A Landau-level droplet of six spin-polarized fermions at L = 34 with V₁ repulsion: bounds from smaller clusters

Six spin-polarized fermions in the plane are restricted to one Landau level, with orbitals of angular momentum 0, 1, 2, … and total angular momentum L = 34, which leaves 235 states. A pair of relative angular momentum m (odd) has the energy V_m = 1 at m = 1 and 0 beyond. Bound the least interaction energy E.

Bounds are rounded outwards (lower ones down, upper ones up). Gaps come from the printed numbers.

The energy is Σ V_m n_m, where n_m ≥ 0 is the mean number of pairs with that m, so conditions on the n_m bound it from below. The m of the 15 pairs sum to 6/2 times the part of L that isn't in the centre of mass, so Σ m n_m ≤ 6·34/2 = 102, a mean m ≤ 34/5. That allows n₃ = 15, so it gives only E ≥ 0.

The guiding-centre structure factor at wave number √x is a mean square. Averaged over directions, that says S(x) = 3 exp(x/2) + Σ n_m L_m(x) ≥ 0, with Laguerre's L_m. With the first term rounded up, that optimum has S(1) ≈ 4.95 + 15·(−0.667) ≈ −5.1. Imposing it at 19 points up to x = 5 moves the optimum to n₃ ≈ 4.90, n₅ ≈ 5.50 and n₁₃ ≈ 4.60, and gains nothing.

Clusters give another bound. Let e_k(M) be the least energy of k particles with angular momentum M. Any k of the six have the same energy per pair as the whole, and a mean internal M ≤ 34(k − 1)/5, so the lower convex hull of e_k over all M ≤ 34 bounds that energy. Only M near the mean are listed, but the hull also takes in the others, bounded by diagonalization or by the hull for k − 1.
k = 3, mean M ≤ 68/5: the bound on e₃(9) is already 0, so there is no gain.
k = 4, mean M ≤ 102/5: the bound on e₄(18) is already 0, so there is no gain.
k = 5, mean M ≤ 136/5: for M = 23 to 32, e₅ ≥ 0.9918, 0.9918, 0.4191, 0.4191, 0.4191, 0.4191, 0.4191, 0, 0, 0. The hull rests on M = 25 and 30, so E ≥ (15/10)·[(14/25)·0.4191 + (11/25)·0] ≥ 0.35.

From above, the best single configuration, in the orbitals 0, 4, 6, 7, 8, 9, has n₁, n₃, …, n₁₅ ≈ 2.44, 3.70, 2.49, 1.27, 1.19, 1.43, 1.15, 0.96 and, from all its unrounded n_m, E ≤ 2.44. Diagonalization gives 1.23, 5.17, 2.06, 1.36, 1.50, 1.43, 1.07, 0.65 and E ≤ 1.24, with one unit of L in the centre of mass.
bound | largest matrix | E ≥ | gap/1.24 | time
pairs | 1 | 0.00 | 100% | –
pairs and S(x) | 1 | 0.00 | 100% | 10 ms
k = 3 | 27 | 0.00 | 100% | 10 ms
k = 4 | 94 | 0.00 | 100% | 20 ms
k = 5 | 255 | 0.35 | 72% | 60 ms

For L = 31 to 36, the best of these methods, rerun at each L, put E in [0.68, 1.55], [0.55, 1.55], [0.45, 1.24], [0.35, 1.24], [0.25, 0.84], [0.15, 0.84].